The best order of 6 unequal ions on a ring

6 classical particles move on a circle of radius 1: 2 of kind A (charge q = 1), 2 of kind B (charge q = 2), 1 of kind C (charge q = 6) and 1 of kind D (charge q = 9). A pair at chord distance r adds qq′/r. Find the order in the ground state, and enclose its energy E₀.

Bounds, including the cost of other orders, are rounded outwards (lower ones down, upper ones up), and the closest rival's energy down and its slack up. Percentages come from the printed bounds.

Clusters first. Each pair is best off diametrically opposite, which gives AA 1 × 0.5, AB 4 × 1, AC 2 × 3, AD 2 × 4.5, BB 1 × 2, BC 2 × 6, BD 2 × 9, CD 1 × 27. So E₀ ≥ 78.5. The sum of a triple's three such pair energies has the minimum (certified as below) AAB 2.859 (×2), AAC 7.158 (×1), AAD 10.305 (×1), ABB 4.569 (×2), ABC 11.073 (×4), ABD 15.824 (×4), ACD 37.140 (×2), BBC 15.816 (×1), BBD 22.265 (×1), BCD 46.755 (×2). Each pair lies in 4 triples, and dividing the total by 4 gives E₀ ≥ 86.44. The 15 clusters of 4, divided by 6, give 92.83. The 6 clusters of 5, divided by 4, give 98.48.

In a fixed cyclic order a pair's angle θ stays between 0 and 2π, and with r = 2 sin(θ/2) its energy has a second derivative of at least (1/8)qq′. Under shifts δ with Σqδ = 0, the pairs' Taylor terms ½ × (1/8)qq′(δ − δ′)² add up to (21/16)Σqδ², as Σq = 21. So trial angles with net torques G (per radian) bound their whole order by E ≥ E_trial − Σ (4/21)G²/q. Take ABCBAD at 0, 39.3, 108.8, 178.4, 217.7, 288.8 degrees. For each later particle, a row gives the distance, the pair energy and the torque on that particle, each calculated from the angles.
A₁ | 0.673, 2.973769, 4.1642 | 1.626, 3.68958, 1.3207 | 2, 1.000097, 0.007 | 1.893, 0.528336, −0.0902 | 1.164, 7.730325, −5.3988
B₂ | 1.14, 10.526376, 7.5869 | 1.874, 2.134523, 0.398 | 2, 1.000097, 0.007 | 1.643, 10.95361, −3.7994
C₃ | 1.141, 10.513155, 7.5632 | 1.627, 3.687277, 1.3175 | 2, 27, 0
B₄ | 0.673, 2.973769, 4.1642 | 1.642, 10.960249, 3.8088
A₅ | 1.163, 7.739763, 5.4154
particle | G | slack
A₁ | −0.0029 | 1.6×10⁻⁶
B₂ | −0.0283 | 7.6×10⁻⁵
C₃ | 0.0269 | 2.3×10⁻⁵
B₄ | −0.0048 | 2.2×10⁻⁶
A₅ | −0.0169 | 5.4×10⁻⁵
D₆ | 0.026 | 1.4×10⁻⁵
The rows' pair energies sum to 15.922107 + 24.614606 + 41.200432 + 13.934018 + 7.739763. The minimum for ABCBAD is therefore in [103.41075, 103.41093].

trial for ABCBAD | lower | upper | gap/E₀
equal spacing | 87 | 106 | 18%
equilibrium rounded to 5° | 103.357 | 103.420 | 0.061%
equilibrium rounded to 1° | 103.389 | 103.414 | 0.024%
equilibrium rounded to 0.1° | 103.41075 | 103.41093 | 0.00017%
Measured from the final upper bound, the cluster bounds leave 24%, 16%, 10% and 4.8%.

The closest rival, ABCABD, taken at 0, 39.3, 108.7, 167.5, 206.3, 288.8, has the torques 0.0031, −0.0316, 0.0331, −0.0058, −0.0226, 0.0239, so it can't go below its energy less its slack, 103.4524 − 0.0002 = 103.4522. Certifying all 16 orders (up to rotation and reflection) at their equilibria, in interval arithmetic, took 0.03 s.
rank | order | spacings, each to the nearest degree | E, at least
1 | ABCBAD | 39, 70, 70, 39, 71, 71 | 103.41089
2 | ABCABD | 39, 69, 59, 39, 83, 71 | 103.4523
3 | AACBBD | 31, 59, 69, 47, 83, 71 | 103.4737
4 | ABDBAC | 39, 83, 83, 39, 59, 59 | 103.4947
5 | ABBCAD | 38, 46, 69, 63, 74, 70 | 103.541
6 | ABACBD | 38, 37, 58, 72, 85, 70 | 103.551
7 | ABBDAC | 37, 46, 82, 74, 63, 58 | 103.594
8 | AABCBD | 29, 37, 68, 72, 85, 69 | 103.638
9 | ABCADB | 36, 68, 63, 74, 81, 37 | 103.671
10 | AABDBC | 29, 37, 81, 85, 72, 57 | 103.702
11 | ABBACD | 38, 44, 37, 58, 113, 70 | 104.076
12 | AABBCD | 29, 35, 45, 69, 113, 69 | 104.180
13 | ABABCD | 37, 35, 36, 68, 113, 70 | 104.181
14 | ABABDC | 37, 35, 36, 81, 113, 58 | 104.225
15 | AABBDC | 28, 35, 45, 82, 113, 57 | 104.257
16 | AABCDB | 27, 35, 68, 113, 81, 36 | 104.371
The first equilibrium's energy is at most 103.41090. So 103.41089 ≤ E₀ ≤ 103.41090, and the ground state is ABCBAD. Any inequivalent order costs at least 0.041 more, about 0.040% of E₀.